A spin glass with local fields on the kagome lattice, repeating every 27 sites

The infinite kagome lattice consists of the integer points (x, y) with x and y not both even, with metric R² = x² + xy + y². Spins σ = ±1 have H = −Σ J σσ′ − Σ η σ, with bonds on the pairs at R² = 1. The couplings have periods (6,0) and (0,6). A cell's sites are a (1,0), b (3,0), c (5,0), d (0,1), e (1,1), f (2,1), g (3,1), h (4,1), i (5,1), j (1,2), k (3,2), l (5,2), m (0,3), n (1,3), o (2,3), p (3,3), q (4,3), r (5,3), s (1,4), t (3,4), u (5,4), v (0,5), w (1,5), x (2,5), y (3,5), z (4,5), A (5,5). Two letters name a bond, which may cross into the next cell. Unless listed, J = 1 and η = 0.

Sample 1: J = −1 on bz, cv, cA, jn, ko, pq, pt, sw, ty; η = −1 on c, n, r; η = 1 on e, A; η = −2 on q, s; η = 2 on b, g, l, m, z.
Sample 2: J = −1 on ae, hk, jm, ko, kp, ns, op, pq, sw; η = −1 on i, l, p, s, v, y; η = 1 on g, x, z; η = −2 on b, k, r; η = 2 on a, m, q.
Sample 3: J = −1 on ci, ej, jm, kp, lq, lr, qr, yz; η = −1 on n, o, q, t; η = 1 on a, w; η = −2 on f.
Sample 4: J = −1 on os; η = −2 on j, k, n; η = 2 on a, q, s, v.

Bound each sample's ground-state energy per cell, E₀, over all configurations of the infinite lattice.

Per cell, E = −S + 2W, where S is the sum of the strengths |J| and |η|, and W is that sum over the broken (positive) terms. A loop with a negative product of J, or a path [a…b] with a negative product of J and its two end fields, must break one of these terms. If such loops and paths are weighted so that those through each term add to at most its strength, their total weight is at most W. Those tried here repeat no letter, paths have at most 6 terms, and loops must close in the infinite lattice.

Sample 1 has S = 73. Its shortest candidates have 3 terms ([bz], [lq], [lr], [mn], [mr], byz, jmn, kop, svw, txy), and the best weights give W ≥ 7. Breaking bz, ko, lq, mn, sv, tx, r in every cell (a single letter is a field) would pay for these, but gives [chg] no break. Allowing up to 4, 5 terms (23, 63 candidates) gives 9, 10.
The certificate puts weight 1 on kop, svw, txy, [bz], [lq], [mn], [chg], [mrq], [ruz], [licA]. So E₀ ≥ −73 + 2·10 = −53.
Setting σ = −1 only on c, n, o, q, s, t breaks bz, ch, ci, lq, mn, op, qr, sv, tx, r, so W = 10 and E₀ = −53. The shortest loops and paths proved 70% of W.

Sample 2 has S = 75. Its shortest candidates have 3 terms ([bg], [bz], [gk], [kp], [lq], [mr], [qr], [xy], [yz], ade, ghk, jmn, kop, nos, pqt, svw), and the best weights give W ≥ 13. Breaking ad, gh, jm, kp, lq, mr, no, pq, qr, sv, xy, g, z in every cell would pay for these, but gives [awv] no break. Allowing up to 4, 5 terms (45, 109 candidates) gives 29/2, 15.
The certificate puts weight 1 on ade, jmn, kop, nos, pqt, svw, [bz], [gk], [lq], [mr], [qr], [byx], [ihk], [axty], [muAv]. So E₀ ≥ −75 + 2·15 = −45.
Setting σ = +1 only on a, m, n, o, q, t, w, x breaks ad, hk, jn, kp, lq, mr, mu, os, pt, qr, ty, vw, xy, g, z, so W = 15 and E₀ = −45. The shortest loops and paths proved 87% of W. A ground state can break terms with spare strength only at zero density, and here these are aw, bf, bg, ch, ci, cv, cA, di, dl, ef, ej, fg, fj, gh, il, lr, ru, uz, wx, yz, zA, a, p, s.

Sample 3 has S = 62. Its shortest candidates have 3 terms (byz, chi, efj, jmn, kop, lqr), and the best weights give W ≥ 6. Breaking by, ch, ef, jm, ko, lq in every cell would pay for these, but gives [axt] no break. Allowing up to 4, 5, 6, 7, 8, 9, 10, 11, 12, 13 terms (11, 30, 74, 96, 164, 260, 344, 508, 1122, 2746 candidates) gives 8, 8, 8, 26/3, 26/3, 26/3, 53/6, 62/7, 80/9, 9.
The certificate puts weight 1 on efj, [fbzyt]; 1/2 on chi, jmn, lqr, [nsw], [osw], [axtq], adicvw, [awvsn], [fgkpo], [fgkpq], hilqpok, jmuAvson, bghcAurqtxy, adlrmnokhgbyx. So E₀ ≥ −62 + 2·9 = −44.
Setting σ = +1 only on a, d, e, i, l breaks aw, ax, ef, hi, jm, kp, qr, yz, w, so W = 9 and E₀ = −44. The shortest loops and paths proved 67% of W. Strength is spare on ae, cv, cA, de, di, dl, il, mr, mu, pt, ru, uz, vA, wx, zA.

Sample 4 has S = 68. Its shortest candidates have 3 terms ([ns], nos), and the best weights give W ≥ 1. Breaking ns in every cell would pay for these, but gives [aej] no break. Allowing up to 4, 5, 6 terms (6, 22, 62 candidates) gives 3, 6, 7.
The certificate puts weight 1 on [ns], [aej], [kpq], [jmrq], [khcv], optxws, [nmuAv]. So E₀ ≥ −68 + 2·7 = −54.
Setting σ = +1 on the whole cell breaks os, j, k, n, so W = 7 and E₀ = −54. The shortest loops and paths proved 14% of W.

All this took 1 s.